Combining N-representability conditions on a budget: 6 electrons in 6 orbitals of 1,2,4-triazole with its C1–H6 bond stretched to 1.75 Å

1,2,4-triazole (C₂H₃N₃, SMILES c1nc[nH]n1, with its heavy atoms numbered from the left), with its C1–H6 bond stretched from 1.07 to 1.75 Å. Bond lengths in Å: C1–N2 1.35; C1–N5 1.31. We keep 6 electrons in 6 localized RHF/6-31G* orbitals, and freeze the other 30. Filled in the mean field: 1 = σ(C1–N2), 2 = σ(C1–H6), 3 = π(C1–N5). Empty: 4 = σ*(C1–H6), 5 = π*(N2–C1–N5), 6 = σ*(C1–N2).

H = Σ h_pq E_pq + ½ Σ (pq|rs)(E_pq E_rs − δ_qr E_ps), where E_pq = a_p†a_q + b_p†b_q, and a and b annihilate up and down electrons. Our bounds are for this finite model, defined by these rounded integrals, with h_pq = h_qp, (pq|rs) = (qp|rs) = (rs|pq) and all others zero. Repulsion integrals under 10 were replaced by their mean field. All energies are in millihartree.
h11 = −3141, h22 = −2321, h33 = −2212, h44 = −2003, h55 = −2047, h66 = −1925, h12 = −95, h14 = 19, h16 = −195, h24 = −412, h26 = −59, h35 = 236, h46 = −33
(11|11) = 802, (11|22) = 349, (11|33) = 353, (11|44) = 363, (11|55) = 443, (11|66) = 709, (22|22) = 530, (22|33) = 300, (22|44) = 523, (22|55) = 348, (22|66) = 366, (33|33) = 487, (33|44) = 304, (33|55) = 453, (33|66) = 365, (44|44) = 554, (44|55) = 353, (44|66) = 381, (55|55) = 480, (55|66) = 455, (66|66) = 687
(12|12) = 11, (13|13) = 10, (14|14) = 16, (15|15) = 18, (16|16) = 163, (23|23) = 10, (24|24) = 167, (25|25) = 23, (26|26) = 18, (35|35) = 121, (36|36) = 10, (45|45) = 19, (46|46) = 22, (56|56) = 27
(11|14) = −35, (11|16) = −40, (11|24) = 114, (11|26) = 37, (11|35) = −88, (11|46) = 21, (22|12) = 14, (22|14) = 27, (22|16) = 64, (22|24) = 25, (22|35) = −70, (33|14) = −10, (33|16) = 54, (33|24) = 84, (33|35) = 56, (33|46) = −22, (44|12) = 10, (44|14) = 25, (44|16) = 67, (44|35) = −70, (55|12) = 11, (55|16) = 50, (55|24) = 110, (55|46) = −11, (66|14) = −29, (66|16) = −27, (66|24) = 125, (66|26) = 25, (66|35) = −87, (66|46) = 10
(12|14) = 10, (12|16) = 16, (12|24) = 18, (13|15) = −11, (13|56) = −15, (14|16) = 17, (15|25) = 11, (15|36) = −11, (15|56) = 14, (16|24) = 38, (16|35) = −27, (16|46) = −20, (23|25) = −14, (23|45) = −12, (24|35) = −36, (25|34) = −11, (25|45) = 20, (25|56) = 12, (26|46) = 18, (34|45) = −11, (36|56) = −14

What is the best lower bound on the energy E of the lowest singlet that we can find, if the conditions that we add to P, Q and G may cost 1500 in all? The variational 2-RDM (two-electron reduced density matrix) lower bound, or bootstrap, is a semidefinite program. Its unknowns are the one- and two-body moments (expectation values), and it minimizes ⟨H⟩ under conditions that the true state meets. The moments that it finds, the minimizer, need not be those of any state. They can be taken real, and averaged over spin rotations and the changes of orbitals' signs that leave H unchanged. We start with the sum rules ⟨N⟩ = 6, ⟨E_pq N⟩ = 6⟨E_pq⟩ and ⟨S²⟩ = 0, and with ⟨O†O⟩ ≥ 0 for every O that removes two electrons (the P condition), adds two (Q) or moves one (G).

For orbital 1, say, α1 = a1†a1, β1 = b1†b1, α1′ = 1 − α1, n1 = E11, m1 = 2 − n1, S1 is its spin, and z1, s1 and d1 project on zero, single and double occupation. A configuration lists the number of electrons in each orbital. The upper bound comes from a trial state, here the lowest singlet eigenvector, at −9654.408. Its main configurations, with their weights rounded down, are 222000 92.6%, 202200 4.2%, 220020 1.9%, 022002 0.41%, 211110 0.36%, 200220 0.09%. Numbers are computed in floating point unless they are called proved. Proved bounds are rounded outwards. Unproved energies and gains can be off by 1 in their last digit, as we round them so that they add up. Working uses the printed numbers, an expectation value given without working uses the unrounded moments, and a 0 may be a small number rounded.

P, Q and G give −9659.872, which leaves a gap of 5.464. We show a few of the moments, rounded, in units of 10⁻⁴. We mostly pick ones that differ a lot from the trial state's, or that a test below depends on.
moment | meaning | trial state | minimizer
m1n5 | holes in σ(C1–N2) times electrons in π*(N2–C1–N5) | 15 | 100
m2n5 | holes in σ(C1–H6) times electrons in π*(N2–C1–N5) | 88 | 244
m3n4 | holes in π(C1–N5) times electrons in σ*(C1–H6) | 81 | 261
m3n5 | holes in π(C1–N5) times electrons in π*(N2–C1–N5) | 859 | 1031
n4n5 | electrons in σ*(C1–H6) times electrons in π*(N2–C1–N5) | 81 | 276
E53² | a pair from π(C1–N5) to π*(N2–C1–N5) | −2803 | −3023
E23E54 | electrons from π(C1–N5) to σ(C1–H6) and from σ*(C1–H6) to π*(N2–C1–N5) | 415 | 565
Against the trial state, the minimizer changes the terms of H that move no electrons by +6.32. Among the others, it saves most on moving a pair from π(C1–N5) to π*(N2–C1–N5) (−2.66), then a pair from σ(C1–N2) to σ*(C1–N2) (−1.84), then two electrons from σ(C1–H6) and π(C1–N5) to σ*(C1–H6) and π*(N2–C1–N5) (−1.46).
With K = n4 + n5 + n6 electrons excited, ⟨K(K − 1)⟩/⟨K⟩ would be 1 for double excitations alone. It is 1.07 in the trial state and 1.50 in the minimizer, whose excitations come in larger bunches.

Erdahl's T1 condition is ⟨O†O + OO†⟩ ≥ 0 for any sum O of products of three annihilators. The three-body terms cancel. T2 is like T1, but for products of a creator followed by two annihilators. The negative eigenvalues of the whole T1 matrix, over spin orbitals, add up to −1419 in those units, with most weight on products of the orbitals 234 (12%), 235 (11%), 345 (8%) and 245 (8%). Those of T2 add up to −7208, led by 5†24 (5%), 4†35 (4%), 3†24 (4%) and 5†35 (4%).

To find the numbered tests, we scan thousands of simple inequalities at the minimizer, and pick a few that it breaks, favouring short ones with a large estimated gain.

(1) An odd number of electrons in σ(C1–N2), π(C1–N5) and π*(N2–C1–N5) leaves a net spin. With Y = m1 + m3 − n5 − 1 and T = S1 + S3 + S5, Y + 2Tz is odd, so its square is at least 1, and averaging over rotations gives 3Y² + 4T² ≥ 3.
⟨Y²⟩ = ⟨1 − m1 − m3 + 3 n5 + 2 z1 + 2 z3 + 2 d5 + 2 m1m3 − 2 m1n5 − 2 m3n5⟩ = 10000 − 132 − 528 + 3(526) + 2(60) + 2(251) + 2(257) + 2(78) − 2(100) − 2(1031) = 9948
⟨T²⟩ = ⟨¾ s1 + ¾ s3 + ¾ s5 + 2 S1·S3 + 2 S1·S5 + 2 S3·S5⟩ = ¾(12) + ¾(26) + ¾(12) + 2(−7) + 2(2) + 2(−9) = 9.5
⟨3Y² + 4T² − 3⟩ = 3(9948) + 4(9.5) − 30000 = −118, which is impossible. The trial state gives 233.

(2) This tests the amplitude for moving two electrons from π(C1–N5) and σ*(C1–H6) to σ(C1–H6) and π*(N2–C1–N5) with the T1 operators u = a2a4b5, v = a2b4a5 and w = a3a4b4, writing (u,v) for ⟨u†v + vu†⟩.
(u,u) = ⟨α2α4β5 + α2′α4′β5′⟩ = ⟨½ m2 − ¼ m2n4 − ¼ m2n5 + ¼ n4n5 + ⅓ S2·S4 − ⅓ S2·S5 − ⅓ S4·S5⟩ = ½(954) − ¼(1895) − ¼(244) + ¼(276) + ⅓(−7) − ⅓(3) − ⅓(−4) = 9.25
(v,v) = ⟨α2β4α5 + α2′β4′α5′⟩ = ⟨½ m2 − ¼ m2n4 − ¼ m2n5 + ¼ n4n5 − ⅓ S2·S4 + ⅓ S2·S5 − ⅓ S4·S5⟩ = ½(954) − ¼(1895) − ¼(244) + ¼(276) − ⅓(−7) + ⅓(3) − ⅓(−4) ≈ 15.9
(w,w) = ⟨α3α4β4 + α3′α4′β4′⟩ = ⟨½ m3 + d4 − ½ m3n4⟩ = ½(528) + 474 − ½(261) = 607.5
(u,v) = ⟨−a4†b5†b4a5⟩ = ⟨⅔ S4·S5⟩ = ⅔(−4) ≈ −2.7
(u,w) = ⟨a2†b5†b4a3⟩ = ⟨⅓ E23E54 + ⅙ E53E24⟩ = ⅓(565) + ⅙(−313) ≈ 136
(v,w) = ⟨−a2†a5†a4a3⟩ = ⟨−⅙ E23E54 + ⅙ E53E24⟩ = −⅙(565) + ⅙(−313) ≈ −146
For O = 2u − 2v − w, (O,O) = 4(9.25) + 4(15.9) + 607.5 − 8(−2.7) − 4(136) + 4(−146) ≈ −398, which is impossible. The trial state gives 113.

(3) This tests the amplitude for moving two electrons from π(C1–N5) and σ*(C1–H6) to σ(C1–H6) and π*(N2–C1–N5) with the T1 operators u = a2b3a5, v = b2a3a5 and w = a3b3a4.
(u,u) = ⟨α2β3α5 + α2′β3′α5′⟩ = ⟨½ n5 + ¼ m2m3 − ¼ m2n5 − ¼ m3n5 − ⅓ S2·S3 + ⅓ S2·S5 − ⅓ S3·S5⟩ = ½(526) + ¼(226) − ¼(244) − ¼(1031) − ⅓(−11) + ⅓(3) − ⅓(−9) ≈ 8.4
(v,v) = ⟨β2α3α5 + β2′α3′α5′⟩ = ⟨½ n5 + ¼ m2m3 − ¼ m2n5 − ¼ m3n5 − ⅓ S2·S3 − ⅓ S2·S5 + ⅓ S3·S5⟩ = ½(526) + ¼(226) − ¼(244) − ¼(1031) − ⅓(−11) − ⅓(3) + ⅓(−9) ≈ 0.4
(w,w) = ⟨α3β3α4 + α3′β3′α4′⟩ = ⟨½ n4 + z3 − ½ m3n4⟩ = ½(962) + 251 − ½(261) = 601.5
(u,v) = ⟨−a2†b3†b2a3⟩ = ⟨⅔ S2·S3⟩ = ⅔(−11) ≈ −7.3
(u,w) = ⟨a2†a5†a4a3⟩ = ⟨⅙ E23E54 − ⅙ E53E24⟩ = ⅙(565) − ⅙(−313) ≈ 146
(v,w) = ⟨−a5†b2†b3a4⟩ = ⟨−⅓ E23E54 − ⅙ E53E24⟩ = −⅓(565) − ⅙(−313) ≈ −136
For O = 2u − 2v − w, (O,O) = 4(8.4) + 4(0.4) + 601.5 − 8(−7.3) − 4(146) + 4(−136) ≈ −433, which is impossible. The trial state gives 120.

(4) An odd number of electrons in σ(C1–H6), π(C1–N5) and σ*(C1–H6) leaves a net spin. With Y = m2 + m3 − n4 − 1 and T = S2 + S3 + S4, Y + 2Tz is odd, so 3Y² + 4T² ≥ 3.
⟨Y²⟩ = ⟨1 − m2 − m3 + 3 n4 + 2 z2 + 2 z3 + 2 d4 + 2 m2m3 − 2 m2n4 − 2 m3n4⟩ = 10000 − 954 − 528 + 3(962) + 2(468) + 2(251) + 2(474) + 2(226) − 2(1895) − 2(261) = 9930
⟨T²⟩ = ⟨¾ s2 + ¾ s3 + ¾ s4 + 2 S2·S3 + 2 S2·S4 + 2 S3·S4⟩ = ¾(18) + ¾(26) + ¾(15) + 2(−11) + 2(−7) + 2(3) = 14.25
⟨3Y² + 4T² − 3⟩ = 3(9930) + 4(14.25) − 30000 = −153, which is impossible. The trial state gives 75. Mixing in 153/228 ≈ 67% of the trial state would repair it, so alone it can close at most that much of the gap.

T2′ extends T2 by letting each of its two squares add its own single annihilators, on any of the same orbitals, to O. Braces limit O to some orbitals. Three sets in braces give the orbitals for each of O's three factors. Doublet or quartet limits O to that spin. We can ask that a few orbitals have a positive reduced density matrix, with only the electron numbers and spins that the other orbitals can complete. Its higher moments are new unknowns, shared with any other condition on those orbitals.
A condition's cost is its number of Lagrange multipliers: one for an equation or inequality, and r(r + 1)/2 for each spin block with r rows, which makes 2034 for P, Q and G. Its least eigenvalue is that of its matrix at the current minimizer, in the moments' units, with a row for each distinct product of operators. Its gain is the rise in the bound when we add it and solve again. A density matrix has a row for each allowed state. Higher moments are chosen to make the least eigenvalue as large as possible, even where kept conditions share them.
These are the candidates, each tried on its own. Some come from the tests. The others are of types drawn at random, with any orbitals picked from many choices for a large estimated gain, at this minimizer or at the one with another candidate added.
condition | cost | least eigenvalue | gain
(a) (4) alone | 1 | – | 0.051
(b) (3) with any coefficients | 6 | −49 | 0.844
(c) quartet T2 on {1,3,5,6} | 300 | −14 | 0.711
(d) quartet T2 on {1,2,3,4} | 300 | −36 | 1.037
(e) density matrices of {1,2,4}, {1,2,6}, {2,3,4} and {2,3,5} | 420 | −2.6 | 1.701
(f) T1 on {2,3}{1,2,3,4}{1,2,4,5} | 510 | −57 | 2.533
(g) T2′ on {2,4,5} | 606 | −34 | 0.747
(h) T1 on {1,3}{1,2,3,5}{1,3,4,5,6} | 925 | −56 | 3.159

Do the gains add? We try some pairs.
conditions | cost | sum of their gains | gain together
(a) and (b) | 7 | 0.895 | 0.871
(a) and (d) | 301 | 1.088 | 1.218
(b) and (d) | 306 | 1.881 | 1.665
(c) and (f) | 810 | 3.244 | 2.913
(c) and (g) | 906 | 1.458 | 1.226
(c) and (h) | 1225 | 3.870 | 3.243
(d) and (g) | 906 | 1.784 | 1.305
(d) and (h) | 1225 | 4.196 | 3.467
(e) and (f) | 930 | 4.234 | 2.977
(e) and (g) | 1026 | 2.448 | 1.731
(e) and (h) | 1345 | 4.860 | 3.743
(g) and (h) | 1531 | 3.906 | 3.243
Of these pairs, (e) and (f) overlap most, by 1.257. (a) and (d) help each other most, by 0.130.

These are all the combinations that fit the budget and leave no room for another candidate.
conditions | cost | sum of their gains | gain together
(a), (b), (c), (d) and (e) | 1027 | 4.344 | 2.897
(a), (b), (c), (d) and (f) | 1117 | 5.176 | 3.010
(a), (b), (c), (d) and (g) | 1213 | 3.390 | 2.211
(a), (b), (c), (e) and (f) | 1237 | 5.840 | 3.286
(a), (b), (c), (e) and (g) | 1333 | 4.054 | 2.592
(a), (b), (c), (f) and (g) | 1423 | 4.886 | 2.914
(a), (b), (c) and (h) | 1232 | 4.765 | 3.243
(a), (b), (d), (e) and (f) | 1237 | 6.166 | 3.006
(a), (b), (d), (e) and (g) | 1333 | 4.380 | 2.614
(a), (b), (d), (f) and (g) | 1423 | 5.212 | 2.647
(a), (b), (d) and (h) | 1232 | 5.091 | 3.467
(a), (b), (e) and (h) | 1352 | 5.755 | 3.743
(a), (b), (f) and (h) | 1442 | 6.587 | 3.511
We keep (a), (b), (e) and (h). Adding up the separate gains would have chosen (a), (b), (f) and (h), and lost 0.232.

The gap is now 1.721. What is still wrong with the minimizer?
moment | meaning | trial state | minimizer
m1m3 | holes in σ(C1–N2) times holes in π(C1–N5) | 11 | 67
m1n5 | holes in σ(C1–N2) times electrons in π*(N2–C1–N5) | 15 | 66
m1n6 | holes in σ(C1–N2) times electrons in σ*(C1–N2) | 196 | 211
m3n6 | holes in π(C1–N5) times electrons in σ*(C1–N2) | 12 | 63
E42E53 | electrons from σ(C1–H6) to σ*(C1–H6) and from π(C1–N5) to π*(N2–C1–N5) | 731 | 841
Against the trial state, the minimizer changes the terms of H that move no electrons by +2.83. Among the others, it saves most on moving two electrons from σ(C1–H6) and π(C1–N5) to σ*(C1–H6) and π*(N2–C1–N5) (−0.86), then a pair from σ(C1–H6) to σ*(C1–H6) (−0.71), then two electrons from σ(C1–N2) and π(C1–N5) to π*(N2–C1–N5) and σ*(C1–N2) (−0.60).

The negative eigenvalues of T1 add up to −237, led by 245 (14%), 136 (9%), 235 (8%) and 146 (7%). Those of T2 add up to −1361, led by 5†35 (5%), 3†24 (4%), 4†35 (3%) and 4†24 (3%).

(5) This tests the amplitude for moving two electrons from σ(C1–N2) and π*(N2–C1–N5) to π(C1–N5) and σ*(C1–N2) with the T1 operators u = a1b5a6, v = a3a6b6 and w = a2b5a6.
(u,u) = ⟨α1β5α6 + α1′β5′α6′⟩ = ⟨½ m1 − ¼ m1n5 − ¼ m1n6 + ¼ n5n6 − ⅓ S1·S5 + ⅓ S1·S6 − ⅓ S5·S6⟩ = ½(122) − ¼(66) − ¼(211) + ¼(55) − ⅓(3) + ⅓(−7) − ⅓(−6) ≈ 4.2
(v,v) = ⟨α3α6β6 + α3′α6′β6′⟩ = ⟨½ m3 + d6 − ½ m3n6⟩ = ½(470) + 50 − ½(63) = 253.5
(w,w) = ⟨α2β5α6 + α2′β5′α6′⟩ = ⟨½ m2 − ¼ m2n5 − ¼ m2n6 + ¼ n5n6 − ⅓ S2·S5 + ⅓ S2·S6 − ⅓ S5·S6⟩ = ½(955) − ¼(106) − ¼(51) + ¼(55) − ⅓(6) + ⅓(−2) − ⅓(−6) ≈ 451
(u,v) = ⟨−a3†b6†b5a1⟩ = ⟨−⅓ E31E65 − ⅙ E61E35⟩ = −⅓(148) − ⅙(−105) ≈ −32
(u,w) = ⟨−a2†a1 + a2†a1β5 + a2†a1α6⟩ = ⟨−½ E21 + ⅓ E21n5 + ⅙ E21n6 + ⅙ E51E25 − ⅙ E61E26⟩ = −½(68) + ⅓(1) + ⅙(6) + ⅙(−8) − ⅙(−3) = −33.5
(v,w) = ⟨−a3†b6†b5a2⟩ = ⟨−⅓ E32E65 − ⅙ E62E35⟩ = −⅓(20) − ⅙(−16) = −4
For O = 16u + 2v + w, (O,O) = 256(4.2) + 4(253.5) + 451 + 64(−32) + 32(−33.5) + 4(−4) ≈ −596, which is impossible. The trial state gives 668.

Leaving out each addition in turn would lose 0.000, 0.000, 0.584 and 1.420. So (3) with any coefficients, for one, could now be dropped. For comparison, P, Q and G would leave 0.746 with all of T1 at a cost of 2695, or 0.078 with all of T2′ at a cost of 30201.

For the conditions that we kept, the Lagrange multipliers write H as a constant plus terms with nonnegative expectation values (a sum-of-squares certificate, too long to print). Rounding them and the trial state, checking in exact arithmetic and rounding the result outwards proves −9656.129 ≤ E ≤ −9654.407.
Evaluating the certificate in the trial state shows where the remaining gap is, rounded so as to add up: 0.093 in P, 0.091 in Q, 0.688 in G, 0.297 in the density matrices of {1,2,4}, {1,2,6}, {2,3,4} and {2,3,5} and 0.552 in T1 on {1,3}{1,2,3,5}{1,3,4,5,6}. The other conditions have under 0.001 each.